Exactly solvable pieces for the mixed-spin (1/2, 3/2) Heisenberg model on the stacked dice lattice, J = (1, 1/2, −2/3)

Spins 1/2 (A sites) and 3/2 (B sites) sit on the infinite stacked dice lattice (identical layers directly above each other). Its 3D cell has three sites (A, B1, B2), and B1(1,0,0) is B1 shifted by (1,0,0) cells. Each cell's nine bonds form three symmetry classes:
class 1, J₁ = 1: A–B1, A–B1(1,0,0), A–B1(0,1,0), A–B2, A–B2(−1,0,0), A–B2(0,−1,0) (in a layer, making sheets)
class 2, J₂ = 1/2: B1–B1(0,0,1), B2–B2(0,0,1) (between layers, making chains)
class 3, J₃ = −2/3: A–A(0,0,1) (between layers, making chains)
H = Σ J Sᵢ·Sⱼ counts each bond once, with ħ = 1. Bound the ground-state energy per site, e.

Decimal bounds are rounded outwards (lower ones down, upper ones up). Gaps and percentages come from the printed numbers.

Let cₖ be the mean of ⟨S·S⟩ over class k. The classes have 2, 2/3 and 1/3 bonds per site, so e = 2c₁ + (1/3)c₂ − (2/9)c₃. An operator inequality on a small piece, averaged over its symmetry copies, constrains c₁, c₂ and c₃ in any state. Minimizing e under such constraints gives a lower bound. A piece's sites are numbered as listed, and a sum of spins shares its letter with its quantum number.

Single bonds allow −5/4 ≤ c₁ ≤ 3/4 for spins 1/2 and 3/2, −15/4 ≤ c₂ ≤ 9/4 for spins 3/2 and 3/2 and −3/4 ≤ c₃ ≤ 1/4 for spins 1/2 and 1/2, so e ≥ −137/36, with the optimum c = (−5/4, −15/4, 1/4).

Stars.
(a) On the five-arm star {B1, A, A(−1,0,0), A(0,−1,0), B1(0,0,1), B1(0,0,−1)}, K = S₂+…+S₆ and T = S₁+K give S₁·K = (1/2)T(T+1) − (1/2)K(K+1) − 15/8, with minimum −33/4 at (K, T) = (9/2, 3) (next −27/4 at (7/2, 2), then −21/4 at (5/2, 1)). Its bonds 1–2, 1–3, 1–4 (class 1) and 1–5, 1–6 (class 2) give 3c₁ + 2c₂ ≥ −33/4, which the last optimum's −45/4 violates.
(b) On the six-arm star {A, B1, B2, B1(1,0,0), B1(0,1,0), B2(−1,0,0), B2(0,−1,0)}, K = S₂+…+S₇ and T = S₁+K give S₁·K = (1/2)T(T+1) − (1/2)K(K+1) − 3/8, with minimum −5 at (K, T) = (9, 17/2) (next −9/2 at (8, 15/2), then −4 at (7, 13/2)). Its six bonds of class 1 give 6c₁ ≥ −5, which the last optimum's −15/2 violates.
By c₃ ≤ 1/4, (a) and (b), e = (2/9)(−c₃) + (1/6)(3c₁ + 2c₂) + (1/4)(6c₁) ≥ −1/18 − 11/8 − 5/4 = −193/72, now at c = (−5/6, −23/8, 1/4).

Complete multipartite pieces.
(c) On the square {A, A(1,0,0), B2, B1(1,0,0)} (opposite corners first), K = S₁+S₂, L = S₃+S₄ and T = K+L give K·L = (1/2)T(T+1) − (1/2)L(L+1) − (1/2)K(K+1), with minimum −4 at (K, L, T) = (1, 3, 2) (next −3 at (1, 2, 1)). Its four bonds of class 1 give 4c₁ ≥ −4, which the last optimum's −10/3 satisfies.
They gain nothing, as c = (−5/6, −23/8, 1/4) still satisfies both inequalities kept for these pieces. The other is 2c₁ + c₂ + c₃ ≥ −6, from equal weights on the square {A, B1(0,0,1), A(0,0,1), B1} (opposite corners first).

Trial states give upper bounds.
Put B1 and B2 down and A up, reversing with each step along the third axis. Then 6 of 6, 2 of 2 and 1 of 1 bonds are antiparallel, so c = (−3/4, −9/4, −1/4) and e ≤ −79/36 < −2.1944.
On each antiparallel bond of class 1 or 2, with i up and j down, now apply exp(−2iθ SˣᵢSʸⱼ), and write s = sin θ, u = cos θ. These gates commute, and a partner of spin S shortens a site's mean spin by u^(2S). Summing 2S over a site's partners gives m = 18 (A) and 9 (B1, B2). With g = uᵐ⁻¹, a gated bond's ⟨S·S⟩ is multiplied by gᵢgⱼ + s(gᵢ + gⱼ), and any other's by u^(2S) for each partner that its ends don't share:
  c₁ = −(3/4)u²⁵ − (3/4)su⁸ − (3/4)su¹⁷
  c₂ = −(9/4)u¹⁶ − (9/2)su⁸
  c₃ = −(1/4)u³⁶
At s = 0.09, c ≈ (−0.80583, −2.50030, −0.21595) and e ≤ −2.3971.

Each row keeps the pieces above it, except in the last column. Gaps run from the exact fractions above to the −2.3971 of the gated state, relative to its magnitude.
pieces added | inequalities kept for these pieces (the strongest for each left side) | e ≥ | gap | e ≥ from these and single bonds
single bonds | 6 | −3.8056 | 59% | −3.8056
stars | 12 | −2.6806 | 12% | −2.6806
complete multipartite pieces | 2 | −2.6806 | 12% | −3.3056
The last column also rests on:
  for complete multipartite pieces, e = (1/3)c₂ + (2/9)(−c₃) + (1/2)(4c₁) ≥ −5/4 − 1/18 − 2 = −119/36
Of the inequalities kept in all rows together, ten aren't printed above, as no bound in the table needs them.

So −2.6806 ≤ e ≤ −2.3971. The gated state leaves slack 0.4660 in c₃ ≤ 1/4, 0.8319 in (a) and 0.1650 in (b). Multiplied by 2/9, 1/6 and 1/4, that is 36.5%, 48.9% and 14.6% of the gap of 0.2835. With e ≤ −2.3971, single bonds and the lettered inequalities force −0.834 ≤ c₁ ≤ −0.644; −3.159 ≤ c₂ ≤ −2.024.